The spin of six strongly repelling electrons on a seven-site cluster with 10 bonds

The seven sites have one orbital each, and the 10 bonds are 1–2–…–7, 1–6, 2–6, 2–7 and 4–7. The Hamiltonian is H = −t Σ hᵢⱼ + U Σ nᵢ↑nᵢ↓, where hᵢⱼ = Σσ (c†ᵢσ cⱼσ + h.c.) hops along a bond. Here t = 1, so energies are in units of t.

This finite Hubbard model holds six electrons, and E(S) is its lowest energy with total spin S. Which spin does the ground state have at large U, and from which U on can that be proved?

Each U that suffices for the proof is rounded up, as are bounds marked ≤. Ratios come from the printed numbers.

The one-electron levels are −3.05266, −1.15737, −0.61803, 0, 0.83379, 1.61803 and 2.37625. The fully polarized state fills the lowest six, for an energy of −2.3762 at any U. There is one hole, and the product of the matrix elements −t is negative around the loop through sites 1, 2 and 6, so Nagaoka's sign condition fails. Let T be the hopping, P project on states with no doubly occupied site, and Q = 1 − P. At U = ∞ only PTP is left.

S | multiplets in P | in Q | lowest of T | lowest of PTP
0 | 35 | 455 | −9.6561 | −2.7166
1 | 63 | 525 | −9.0381 | −2.7682
2 | 35 | 105 | −7.0469 | −2.7853
3 | 7 | 0 | −2.3762 | −2.3762

The quintet wins at U = ∞, and since that state feels no repulsion, its energy E* ≈ −2.7853 is an upper bound at every U. For another spin, let γ be the height of PTP above E*, and κ the depth of T below E*, so that Q(H − E*)Q ≥ U − κ. With B = QTP, the Schur complement shows that this spin lies above E* once U > κ + ‖B(PTP − E*)⁻¹B†‖, and more crudely once U > κ + ‖B‖²/γ. For S = 1 the crude value is about 6.2528 + 20.77/0.0171. Keeping all of QHQ gives the exact U at which the spin passes E*. Each value is rounded up and verified (0.4 s in all), and covers every larger U. S = 3 has no states in Q, and stays above E*.

S | κ | γ | ‖B‖² | U that suffices: crude | with the resolvent | with all of QHQ
0 | 6.8708 | 0.0687 | 22.12 | 329 | 239 | 231
1 | 6.2528 | 0.0171 | 20.77 | 1221 | 818 | 810

So the ground state is a quintet for every U ≥ 810. The crude test asks for 1.51 times that, and the resolvent for 1.01 times. The quintet's own energy is lower at finite U, and an upper bound found at one U holds for all smaller U. Using it in place of E* extends the proof a step at a time.

from U | E(2) ≤ | first other spin to reach it | proved down to U
810 | −2.8007 | 1 | 427
427 | −2.8146 | 1 | 299
299 | −2.8272 | 1 | 235
235 | −2.8386 | 1 | 197
197 | −2.8489 | 1 | 172
172 | −2.8581 | 1 | 155
155 | −2.8661 | 1 | 142
142 | −2.8735 | 1 | 132

Together these prove S = 2 for all U ≥ 132, where we stop. Uncertified values of E(S) − E*, for the spins that depend on U, are:

U | S = 0 | S = 1 | S = 2
10 | −1.506 | −1.611 | −1.162
20 | −0.765 | −0.809 | −0.614
50 | −0.261 | −0.272 | −0.250
100 | −0.091 | −0.122 | −0.125
200 | −0.011 | −0.052 | −0.063
500 | 0.037 | −0.011 | −0.025
1000 | 0.053 | 0.003 | −0.013

Other electron numbers N < 7 go the same way.

N | E* | other S | κ | γ | ‖B‖² | U with the resolvent | with all of QHQ
2 | −5.0249 (S = 0) | 1 | −0.8149 | 0.8149 | 0.00 | 0 | 0
3 | −5.3581 (S = 1/2) | 3/2 | −0.5300 | 0.5300 | 0.00 | 0 | 0
4 | −5.3720 (S = 1) | 0 | 3.0481 | 0.2707 | 20.02 | 46.7 | 40.4
4 | the same | 2 | −0.5439 | 0.5439 | 0.00 | 0 | 0
5 | −4.5395 (S = 3/2) | 1/2 | 4.4986 | 0.0220 | 20.61 | 644 | 638
5 | the same | 5/2 | −0.5452 | 0.5452 | 0.00 | 0 | 0